Exactly solvable pieces for the SU(3) Heisenberg model on the bilayer kagome lattice, J = (1/4, 1)

SU(3) spins, each with three colours, sit on the infinite bilayer kagome lattice. Its 2D cell has six sites (A1 to A6), and A2(0,1) is A2 shifted by (0,1) cells. Each cell's 15 bonds form two symmetry classes:
class 1, J₁ = 1/4: A1–A2, A1–A2(0,1), A1–A3, A1–A3(−1,1), A2–A3, A2–A3(−1,0), A4–A5, A4–A5(−1,1), A4–A6, A4–A6(0,1), A5–A6, A5–A6(1,0) (in a layer, making separate nets)
class 2, J₂ = 1: A1–A4, A2–A6, A3–A5 (rungs, making dimers)
H = Σ J Pᵢⱼ counts each bond once, and Pᵢⱼ swaps two sites' colours. Bound the ground-state energy per site, e.

Decimal bounds are rounded outwards (lower ones down, upper ones up). Gaps and percentages come from the printed numbers.

Let pₖ be the mean of ⟨P⟩ over class k. The classes have 2 and 1/2 bonds per site, so e = (1/2)p₁ + (1/2)p₂. An operator inequality on a small piece, averaged over its symmetry copies, constrains p₁ and p₂ in any state. Minimizing e under such constraints gives a lower bound. A piece's sites are numbered as listed. The sum C of all swaps within a set equals Σ (column − row) over the boxes of its Young diagram, which has at most three rows, and subsets' diagrams combine by the Littlewood–Richardson rule. Diagrams are given by row lengths, in the order of the C terms.

Single bonds allow −1 ≤ p₁, p₂ ≤ 1, so e ≥ −1, with the optimum p = (−1, −1).

Stars.
(a) On the five-arm star {A1, A2, A3, A4, A2(0,1), A3(−1,1)}, P₁₂+P₁₃+P₁₄+P₁₅+P₁₆ = C(1…6) − C(2…6) has minimum −2, at [3,2,1] [3,2] (C = 0, 2) and [4,1,1] [4,1] (C = 3, 5), and next −1, for example at [2³] [2,2,1] (C = −3, −2). Its bonds 1–2, 1–3, 1–5, 1–6 (class 1) and 1–4 (class 2) give 4p₁ + p₂ ≥ −2, which the last optimum's −5 violates.
By p₂ ≥ −1 and (a), e = (3/8)p₂ + (1/8)(4p₁ + p₂) ≥ −3/8 − 1/4 = −5/8, now at p = (−1/4, −1).

Simplices gain nothing, as p = (−1/4, −1) still satisfies the one inequality kept for these pieces: 3p₁ ≥ −3, from equal weights on the triangle {A1, A2, A3}.

Complete multipartite pieces.
(b) On the square {A1, A5, A3, A4} (opposite corners first), P₁₃+P₁₄+P₂₃+P₂₄ = C(1…4) − C(3,4) − C(1,2) has minimum −2, at [2,1,1] [2] [1,1] (C = −2, 1, −1) and [2,2] [2] [2] (C = 0, 1, 1), up to swapping like groups of sites, and next 0, for example at [2,1,1] [1,1] [1,1] (C = −2, −1, −1). Its bonds 1–3, 2–4 (class 1) and 1–4, 2–3 (class 2) give 2p₁ + 2p₂ ≥ −2, which the last optimum's −5/2 violates.
By (b), e = (1/4)(2p₁ + 2p₂) ≥ −1/2, now at p = (−1/3, −2/3).

Pieces with weighted inner bonds gain nothing, as p = (−1/3, −2/3) still satisfies all 5 inequalities kept for these pieces, which aren't listed here.

Trial states give upper bounds.
A group of n sites, antisymmetrized in n colours, has P = −1 inside. Between groups of n and m sites with s colours in common, ⟨P⟩ = s/(nm).
Colour {A1, A4} with 1,2, {A2, A6} with 2,3 and {A3, A5} with 1,3, and repeat in every cell. Then p₁ = 1/4 and p₂ = −1, so e ≤ −3/8 = −0.375.
Random colours have e = 1/3, and the trial state gains 17/24 on that.

Each row keeps the pieces above it, except in the last column. Gaps run from the exact fractions above to the −3/8 of the trial state, relative to that gain.
pieces added | inequalities kept for these pieces (the strongest for each left side) | e ≥ | gap | e ≥ from these and single bonds
single bonds | 4 | −1.0000 | 88% | −1.0000
stars | 5 | −0.6250 | 35% | −0.6250
simplices | 1 | −0.6250 | 35% | −1.0000
complete multipartite pieces | 1 | −0.5000 | 18% | −0.5000
pieces with weighted inner bonds | 5 | −0.5000 | 18% | −1.0000
Of the inequalities kept in all rows together, nine aren't printed above, as no bound in the table needs them.

So −0.5000 ≤ e ≤ −0.3750. With e ≤ −3/8, single bonds and the lettered inequalities force −0.417 ≤ p₁ ≤ 0.250; p₂ ≤ −0.333. Separable pairs have p₂ ≥ 0, so there are entangled bonds in class 2.

Varying J₁ alone also uses:
  4p₁ ≥ −2, from equal weights on the four-arm star {A1, A2, A3, A2(0,1), A3(−1,1)}
The bound is then a broken line:
J₁ | optimal p | e ≥
0 to 1/4 | (0, −1) | −1/2
1/4 to 1 | (−1/3, −2/3) | −1/3 − (2/3)J₁
1 to 2 | (−1/2, 0) | −J₁